A Landau-level droplet of 16 bosons at L = 8 with contact repulsion: bounds from pair numbers

16 bosons in the plane are restricted to one Landau level, with orbitals of angular momentum 0, 1, 2, … and total angular momentum L = 8, which leaves 22 states. A pair of relative angular momentum m (even) has the energy V_m = 1 at m = 0 and 0 beyond. Bound the least interaction energy E.

After allowing for any numerical error, bounds are rounded outwards (lower ones down, upper ones up).

The energy is Σ V_m n_m, where n_m ≥ 0 is the mean number of pairs with that m, so conditions on the n_m bound it from below. The m of the 120 pairs sum to 16/2 times the part of L that isn't in the centre of mass, so Σ m n_m ≤ 16·8/2 = 64, a mean m ≤ 8/15. The optimum, on the convex hull of V_m, is n₀ = 88 and n₂ = 32, with V₀ = 1 and V₂ = 0, so E ≥ 88·1 + 32·0 → 88.00.

The guiding-centre structure factor at wave number √x is a mean square. Averaged over directions, that says S(x) = 8 exp(x/2) + Σ n_m L_m(x) ≥ 0, with Laguerre's L_m. That optimum satisfies this at all 19 points tried, so nothing is gained.

From above, the best single configuration, in the orbitals 0¹² 2⁴ (exponents are occupations), has n₀, n₂, …, n₈ ≈ 92.25, 25.50, 2.25, 0, 0 and, from all its unrounded n_m, E ≤ 92.25. Diagonalization gives 88.00, 32.00, 0, 0, 0 and E ≤ 88.01. So the pair bound is already sharp, to within 10⁻⁶ before rounding.

For L = 5 to 10, the best of these methods, rerun at each L, put E in [100.00, 100.01], [96.00, 96.01], [92.00, 92.01], [88.00, 88.01], [84.00, 84.01], [80.00, 80.01]. So it falls strictly on reaching L = 6, 7, 8, 9 and 10, where the lowest state can't be a centre-of-mass excitation.